Beyond T2 with three-electron density matrices: singlet CaSe, (8e, 8o)

The bond length is set to 2.43 Å. H is the Coulomb Hamiltonian of 8 electrons in the 8 natural orbitals of a ¹A₁ CASSCF/cc-pVDZ solution, with 23 inner orbitals (12 a₁, 1 a₂, 5 b₁, 5 b₂) kept full. This finite model is defined by its integrals in double precision, and its lower bounds say nothing about the continuum.

Orbitals (C2v labels; main atomic weights; outer means beyond the valence shells):
1 (a₁): σ on Se; Se 4s 81%, Ca 4s 10%
2 (b₁), 3 (b₂): Se 4pπ
4 (a₁): σ; Se 4p 71%, Se 4s 13%
5 (a₁): partly outer σ
6 (b₁), 7 (b₂): outer π
8 (a₁): outer Se dδ

The determinant Φ with occupations |22220000⟩ lies at −3076.5883 hartree. E is H's lowest singlet eigenvalue, in millihartree (mEh) from there, and −E will be called the correlation energy. How much of the gap that the two-electron conditions leave do the four three-electron conditions close, and which of them matter?

Energy bounds are rounded outwards (lower ones down, upper ones up). The gaps and percentages that follow come from the printed numbers, except the last sentence's shares, which are rounded to add up to 100%.

⟨H⟩ is linear in the one- and two-electron density matrices (the moments), so its minimum under conditions that every state obeys is a lower bound, here certified in interval arithmetic. The minimizing moments are called the optimum. With annihilators a, occupations n = a†a and their total N, ⟨B†B⟩ ≥ 0 for any linear combination B of monomials aa (D), a†a† (Q) or a†a (G). For aaa (T1) or a†aa (T2), the three-electron terms cancel in ⟨B†B + BB†⟩ ≥ 0. The moments are spin-invariant, and obey the sum rules ⟨X(N − 8)⟩ = ⟨XS_z⟩ = 0 for X = 1 or a†a.

Full CI (492 ¹A₁ functions) gives a state Ψ with the leading weights |22220000⟩ 0.946, |21211100⟩ 0.0083, |22111010⟩ 0.0083, |22202000⟩ 0.0075, |21120110⟩ 0.0063, |20220200⟩ 0.0045. Ψ proves E ≤ −63.0233 and is numerically exact, so a lower bound's gap to that is its own slack. With two-electron moments alone:
conditions | E ≥ | gap | gap over −E | seconds
DQG | −77.53 | 14.5067 | 23% | 0.2
DQG+T1 | −67.57 | 4.5467 | 7.2% | 0.4
DQG+T1+T2 | −63.353 | 0.3297 | 0.52% | 2.2

T1 and T2 each ask only that a sum of two squares be positive. With three-electron moments as further unknowns, each square can be held positive alone: ⟨B†B⟩ ≥ 0 for B of type aaa (D3) and a†a†a† (Q3), which add up to T1, and a†aa (E3) and a†a†a (F3), which add up to T2. The sum rules, now also with X = a†a†aa, tie the 56 electron triples to the 28 pairs. The unknowns grow from 352 to 4,488, and the new conditions are matrices of these sizes, by spatial symmetry.
operators | a₁ | a₂ | b₁ | b₂
D3, Q3, spin 1/2 | 52 | 32 | 42 | 42
D3, Q3, spin 3/2 | 12 | 16 | 14 | 14
E3, F3, spin 1/2 | 160 | 96 | 128 | 128
E3, F3, spin 3/2 | 64 | 48 | 56 | 56

Each line below adds some of them to DQG+T1+T2. An eigenvalue is the least value of a condition's mean square over B with coefficients of norm 1, and the last column has those below −10⁻⁵ of the conditions left out, at the optimum found. That optimum is uncertified. Its three-electron moments do not enter ⟨H⟩ and need not be unique, so one violated inequality can sometimes be mended at no cost, even where the whole condition cannot.
added | E ≥ | gap over −E | share of the DQG+T1+T2 gap closed | seconds | eigenvalues
D3 and Q3 | −63.353 | 0.52% | 0% | 65 | E3 −0.0033, F3 −0.0040
E3 | −63.1272 | 0.16% | 68% | 67 | Q3 −0.00022, F3 −0.00052
F3 | −63.1159 | 0.15% | 72% | 72 | D3 −0.00060, E3 −0.00074
E3 and F3 | −63.0599 | 0.058% | 89% | 79 | –
all four | −63.0597 | 0.058% | 89% | 83 | –

With D3 and Q3, the optimum violates F3, for example on orbitals 1 [σ on Se], 4 [σ], 5 [partly outer σ] and 6 [outer π]. Take B₁ = a†₅↑a†₆↑a₁↓, B₂ = a†₅↑a†₆↑a₄↓ and B₃ = a†₁↑a†₆↑a₅↓.
rounded mean of | Ψ | optimum
B₁†B₁ = n₁↓(1−n₅↑)(1−n₆↑) = n₁↓ − n₁↓n₅↑ − n₁↓n₆↑ + n₁↓n₅↑n₆↑ | 0.96751 | 0.96684
B₂†B₂ = n₄↓(1−n₅↑)(1−n₆↑) | 0.95866 | 0.95842
B₃†B₃ = (1−n₁↑)n₅↓(1−n₆↑) | 0.00034 | 0.00026
B₁†B₂ = (1−n₅↑)(1−n₆↑)a†₁↓a₄↓ | 0.00062 | 0.00062
B₁†B₃ = −(1−n₆↑)a†₁↑a†₁↓a₅↓a₅↑ | 0.01547 | 0.01595
B₂†B₃ = −(1−n₆↑)a†₁↑a†₄↓a₅↓a₅↑ | 0.00665 | 0.00654
For B = 2B₁ + B₂ − 102B₃, the last column gives ⟨B†B⟩ = 4×0.96684 + 0.95842 + 10404×0.00026 + 4×0.00062 − 408×0.01595 − 204×0.00654 = −0.30846, against 0.70018 in Ψ. T2 lets this pass, because the optimum's ⟨BB†⟩ is about 133, which makes up for it. Imposing this 3×3 block alone gains next to nothing.

With E3, the optimum violates F3, for example on orbitals 1 [σ on Se] and 2, 3 [Se 4pπ]. Take B₁ = a†₁↑a†₂↑a₂↓ and B₂ = a†₁↑a†₃↑a₃↓.
rounded mean of | Ψ | optimum
B₁†B₁ = (1−n₁↑)(1−n₂↑)n₂↓ = n₂↓ − n₁↑n₂↓ − n₂↑n₂↓ + n₁↑n₂↑n₂↓ | 0.00007 | −0.00002
B₂†B₂ = (1−n₁↑)(1−n₃↑)n₃↓ | 0.00007 | −0.00002
B₁†B₂ = (1−n₁↑)a†₂↓a†₃↑a₃↓a₂↑ | 0.00000 | 0.00012
The last column's −0.00002 for B₁ is already impossible, and the cross term makes it worse. For B = B₁ − B₂, ⟨B†B⟩ = −0.00002 − 0.00002 − 2×0.00012 = −0.00028, against 0.00014 in Ψ. T2 lets this pass, because the optimum's ⟨BB†⟩ is about 0.020, which makes up for it. Imposing this 2×2 block alone gives E ≥ −63.1267, closing 0.5% of the gap of that rung.

With F3, the optimum violates E3, for example on orbitals 2 [Se 4pπ], 4 [σ], 6 [outer π] and 8 [outer Se dδ]. Take B₁ = a†₄↓a₆↑a₂↑ and B₂ = a†₆↓a₈↑a₆↑.
rounded mean of | Ψ | optimum
B₁†B₁ = n₂↑(1−n₄↓)n₆↑ = n₂↑n₆↑ − n₂↑n₄↓n₆↑ | 0.00180 | 0.00180
B₂†B₂ = n₆↑(1−n₆↓)n₈↑ | 0.00035 | 0.00021
B₁†B₂ = −n₆↑a†₂↑a†₆↓a₈↑a₄↓ | 0.00075 | 0.00075
In the last column the cross term's size exceeds the Cauchy–Schwarz limit √(0.00180×0.00021) = 0.00061. For B = B₁ − 2B₂, ⟨B†B⟩ = 0.00180 + 4×0.00021 − 4×0.00075 = −0.00036, against 0.00020 in Ψ. T2 lets this pass, because the optimum's ⟨BB†⟩ is about 0.031, which makes up for it. Imposing this 2×2 block alone gains next to nothing.

The optima can be compared with Ψ. In this selection, n with no arrow counts both spins, and S is an orbital's spin.
rounded mean of | Ψ | all four | DQG+T1+T2 | DQG
n₁ | 1.997 | 1.997 | 1.997 | 1.992
n₂, n₃ | 1.969 | 1.969 | 1.968 | 1.960
n₄ | 1.955 | 1.955 | 1.954 | 1.948
n₅ | 0.036 | 0.036 | 0.036 | 0.043
n₆, n₇ | 0.032 | 0.032 | 0.033 | 0.039
n₈ | 0.011 | 0.011 | 0.011 | 0.019
a†₅↑a†₅↓a₄↓a₄↑ | −0.087 | −0.087 | −0.088 | −0.101
a†₆↑a†₆↓a₂↓a₂↑ | −0.069 | −0.069 | −0.069 | −0.077
a†₆↑a†₆↓a₄↓a₄↑ | −0.040 | −0.040 | −0.040 | −0.057
S₄·S₅ | −0.013 | −0.013 | −0.012 | −0.009
S₂·S₆ | −0.010 | −0.010 | −0.010 | −0.010

So −63.0597 ≤ E ≤ −63.0233. The three-electron conditions divide the gap by about 0.3297/0.0364 = 9.1, for 38 times the run time. What is left is the sum of the certificate's squares in Ψ. In the one found, before rounding, F3 holds 51%, E3 holds 47% and the others 2%.